Bound states of a tree with six attractive vertices and two leads

The wires are AB, BC, BD, BE, EF of length 1. Half-infinite leads start at A and F. A continuous ψ has the energy ∫ψ′² + Σαψ(vertex)², with α = −2 at A, B, C, D, E and F. Count the levels λ = −κ² below the continuum, and bound them.

Bounds on λ and κ are rounded outwards (lower ones down, upper ones up), and for the supersolution κ coth κℓ is rounded down and κ/sinh κℓ up. Percentages and factors come from the printed bounds, and are rounded up.

For given vertex values, named after the vertices, the least energy is approached with ψ linear on the wires and nearly constant on the leads:

−A² + 2B² − C² − D² − F² − 2AB − 2BC − 2BD − 2BE − 2EF
= −(A + B)² − (C + B)² − (D + B)² + 5(B − E/5)² − (1/5)(E + 5F)² + 4F².

With four negative squares, there are exactly four negative levels.

Cutting every wire at its midpoint lowers all levels, and forcing ψ = 0 at a vertex's neighbours raises the lowest. Either way, each attractive vertex is left at the centre of a star, whose κ solves one equation.

vertex | cut star | pinned star
A, F | κ[1 + tanh(κ/2)] = 2, κ ≤ 1.279 | κ[1 + coth(κ)] = 2, κ ≥ 0.796
B | κ[4 tanh(κ/2)] = 2, κ ≤ 1.044 | unbound: Σ1/ℓ = 4 ≥ 2
C, D | κ[tanh(κ/2)] = 2, κ ≤ 2.4 | κ[coth(κ)] = 2, κ ≥ 1.91
E | κ[2 tanh(κ/2)] = 2, κ ≤ 1.544 | unbound: Σ1/ℓ = 2 ≥ 2

So −5.76 ≤ λ₁ ≤ −3.64.

For given vertex values, the least energy plus κ²∫ψ² is a quadratic form. Its matrix Q has the diagonal α + κ×(leads) + Σκ coth κℓ and the off-diagonals −κ/sinh κℓ. At κ = 2.03, (κ coth κℓ, κ/sinh κℓ) is (2.101, 0.543) for ℓ = 1. Rounded down and applied to (3, 9, 49, 50, 3, 1), Q gives

A: 2.131×3 − 0.543×9 = 1.506
B: 6.404×9 − 0.543×(3 + 49 + 50 + 3) = 0.621
C: 0.101×49 − 0.543×9 = 0.062
D: 0.101×50 − 0.543×9 = 0.163
E: 2.202×3 − 0.543×(9 + 1) = 1.176
F: 2.131×1 − 0.543×3 = 0.502

Such a positive vector with no negative row (a supersolution) makes Q positive semidefinite, so λ₁ ≥ −4.1209. In general Q has one negative pivot for each level below −κ². Take the pivots from A to F.

At κ = 2.026 they are 2.12, 6.25, 0.050, 0.0060, 0.709, 1.71, and at 2.025 the negative one is E's −0.034, so −4.1047 ≤ λ₁ ≤ −4.1006.
At κ = 1.916 they are 1.92, 5.83, −0.056, 0.0017, 2.00, 1.75, and at 1.915 the negative ones are C's −0.057 and D's −1.4×10⁻⁵, so −3.6711 ≤ λ₂ ≤ −3.6672.
At κ = 1.252 they are 0.727, 3.06, −0.724, −0.669, 0.837, 0.00048, and at 1.251 the negative ones are C's −0.72, D's −0.67 and F's −0.0032, so −1.5676 ≤ λ₃ ≤ −1.5650.
At κ = 0.894 they are 0.147, −2.23, −0.400, −0.101, 5.31, 0.0018, and at 0.893 the negative ones are B's −2.3, C's −0.41, D's −0.13 and F's −0.048, so −0.7993 ≤ λ₄ ≤ −0.7974.

Against those upper bounds, κ² of the deepest cut stars overstates the binding energies by at most 41%, 58%, 53% and a factor of 2.1, and the supersolution, with κ set just above the numerical ground state's, overstates the first by at most 0.50%.

With R the inverse of the zero-energy form's matrix, changing one α by −1/Rᵥᵥ makes that form singular, and a level passes through zero.

vertex | α | Rᵥᵥ | the count becomes
A | −2 | −3/4 | 3 for α ≥ −2/3
B | −2 | 1/4 | 5 for α < −6
C | −2 | −3/4 | 3 for α ≥ −2/3
D | −2 | −3/4 | 3 for α ≥ −2/3
E | −2 | 5/4 | 5 for α < −14/5
F | −2 | 1/4 | 5 for α < −6